A relativistic kinetic energy with a quadratic-plus-quartic potential on the line

(a) A particle on the line has H = √(p² + M²) + V with M = 0 and V = 2x⁴ + 2x² (ħ = c = 1). Enclose its lowest energy E₀ among odd states.
(b) As in (a), with M = 1/2.
(c) As in (a), with M = 2.

Bounds are rounded outwards (lower ones down, upper ones up), and Kato's constant is rounded down. Gaps and percentages come from the rounded numbers as printed.

(a) Writing ψ = xf(|x|) makes f a radial function in 3 dimensions, on which |p| acts as it does there. As e^(−t|p|) preserves positivity, Barta's |p| ≥ (|p|φ)/φ holds for φ > 0. On the Poisson kernel b(b² + x²)^(−2), and on its integral over b, |p| acts as −∂/∂b. Take x > 0, since all terms are even.

Kato's inequality has the constant 2/π > 5/8 here, so |p| ≥ (5/8)/x. With U = V + (5/8)/x,
  x(U − 7/4) = 2x⁵ + 2x³ − 7x/4 + 5/8 = (x − 1/2)²(2x³ + 2x² + 3x + 5/2) + x³/2 ≥ 0
so E₀ ≥ 7/4 = 1.75.

φ = (1/4 + x²)^(−1) gives |p| ≥ 1/(1/4 + x²). With U = V + 1/(1/4 + x²),
  (4x² + 1)(U − 41/16) = 8x⁶ + 10x⁴ − 33x²/4 + 23/16 = 8x²(x² − 1/4)² + 14(x² − 5/16)² + 9/128 ≥ 0
so E₀ ≥ 41/16 > 2.562.

φ = (9/16 + x²)^(−2) gives |p| ≥ (9/4 − 4x²/3)/(9/16 + x²). With U = V + (9/4 − 4x²/3)/(9/16 + x²),
  (16x² + 9)(U − 277/96) = 32x⁶ + 50x⁴ − 99x²/2 + 321/32 = (x² − 3/8)²(32x² + 71) + 3(x² − 1/8)² ≥ 0
so E₀ ≥ 277/96 > 2.885.

Upper bound. The state f = e^(−a²x²/2) has ⟨H⟩ = 2a/√π + 15/(2a⁴) + 3/a². That is least near a = 2.21, and a = 7/3 gives E₀ ≤ 14/(3√π) + 1215/4802 + 27/49 < 3.437.

So 2.885 ≤ E₀ ≤ 3.437, a gap of 16% of the height above M + min V (3.42). Numerically (uncertified) E₀ ≈ 3.4213. On the same scale the lower bounds 1.750, 2.562 and 2.885 miss it by 49%, 25% and 16%, and the upper by 0.46%.

(b) By Cauchy–Schwarz, √(p² + M²) ≥ k|p| + M√(1 − k²) for 0 ≤ k ≤ 1.

Kato's inequality has the constant 2/π > 5/8 here, so |p| ≥ (5/8)/x. With k = 12/13 and U = V + (12/13)((5/8)/x),
  x(U − 7/4) = 2x⁵ + 2x³ − 7x/4 + 15/26 = x(x − 1/2)²(2x² + 2x + 7/2) + 3(x − 7/16)² + 9/3328 ≥ 0
so E₀ ≥ 7/4 + 5/26 = 101/52 > 1.94.

φ = (1/4 + x²)^(−1) gives |p| ≥ 1/(1/4 + x²). With k = 24/25 and U = V + (24/25)(1/(1/4 + x²)),
  (4x² + 1)(U − 63/25) = 8x⁶ + 10x⁴ − 202x²/25 + 33/25 = (x² − 3/10)²(8x² + 44/3) + 2x⁴/15 ≥ 0
so E₀ ≥ 63/25 + 7/50 = 133/50 = 2.66.

φ = (9/16 + x²)^(−2) gives |p| ≥ (9/4 − 4x²/3)/(9/16 + x²). With k = 24/25 and U = V + (24/25)((9/4 − 4x²/3)/(9/16 + x²)),
  (16x² + 9)(U − 14/5) = 32x⁶ + 50x⁴ − 1182x²/25 + 234/25 = 32x²(x² − 2/5)² + (378/5)(x² − 131/378)² + 2647/9450 ≥ 0
so E₀ ≥ 14/5 + 7/50 = 147/50 = 2.94.

Upper bound. The state f = e^(−a²x²/2) has ⟨H⟩ ≤ √(3a²/2 + 1/4) + 15/(2a⁴) + 3/a², by concavity of the root. That is least near a = 2.17, and a = 7/3 gives E₀ ≤ √303/6 + 1215/4802 + 27/49 < 3.71.

So 2.94 ≤ E₀ ≤ 3.71, a gap of 26% of the height above M + min V (2.98). Numerically (uncertified) E₀ ≈ 3.482. On the same scale the lower bounds 1.94, 2.66 and 2.94 miss it by 52%, 28% and 18%, and the upper by 7.7%.

(c) Kato's inequality has the constant 2/π > 5/8 here, so |p| ≥ (5/8)/x. With k = 3/5 and U = V + (3/5)((5/8)/x),
  x(U − 5/4) = 2x⁵ + 2x³ − 5x/4 + 3/8 = x(x − 1/3)²(2x² + 4x/3 + 8/3) + (44/27)(x − 167/352)² + 623/76032 ≥ 0
so E₀ ≥ 5/4 + 8/5 = 57/20 = 2.85.

φ = (1/4 + x²)^(−1) gives |p| ≥ 1/(1/4 + x²). With k = 4/5 and U = V + (4/5)(1/(1/4 + x²)),
  (4x² + 1)(U − 11/5) = 8x⁶ + 10x⁴ − 34x²/5 + 1 = (x² − 1/3)²(8x² + 59/15) + (57/5)(x² − 2/9)² ≥ 0
so E₀ ≥ 11/5 + 6/5 = 17/5 = 3.4.

φ = (9/16 + x²)^(−2) gives |p| ≥ (9/4 − 4x²/3)/(9/16 + x²). With k = 4/5 and U = V + (4/5)((9/4 − 4x²/3)/(9/16 + x²)),
  (16x² + 9)(U − 371/150) = 32x⁶ + 50x⁴ − 966x²/25 + 327/50 = (x² − 3/10)²(32x² + 346/5) + 39/125 ≥ 0
so E₀ ≥ 371/150 + 6/5 = 551/150 > 3.67.

Upper bound. The state f = e^(−a²x²/2) has ⟨H⟩ ≤ √(3a²/2 + 4) + 15/(2a⁴) + 3/a², by concavity of the root. That is least near a = 2.28, and a = 7/3 gives E₀ ≤ √438/6 + 1215/4802 + 27/49 < 4.30.

So 3.67 ≤ E₀ ≤ 4.30, a gap of 29% of the height above M + min V (2.18). Numerically (uncertified) E₀ ≈ 4.180. On the same scale the lower bounds 2.85, 3.40 and 3.67 miss it by 61%, 36% and 23%, and the upper by 5.5%.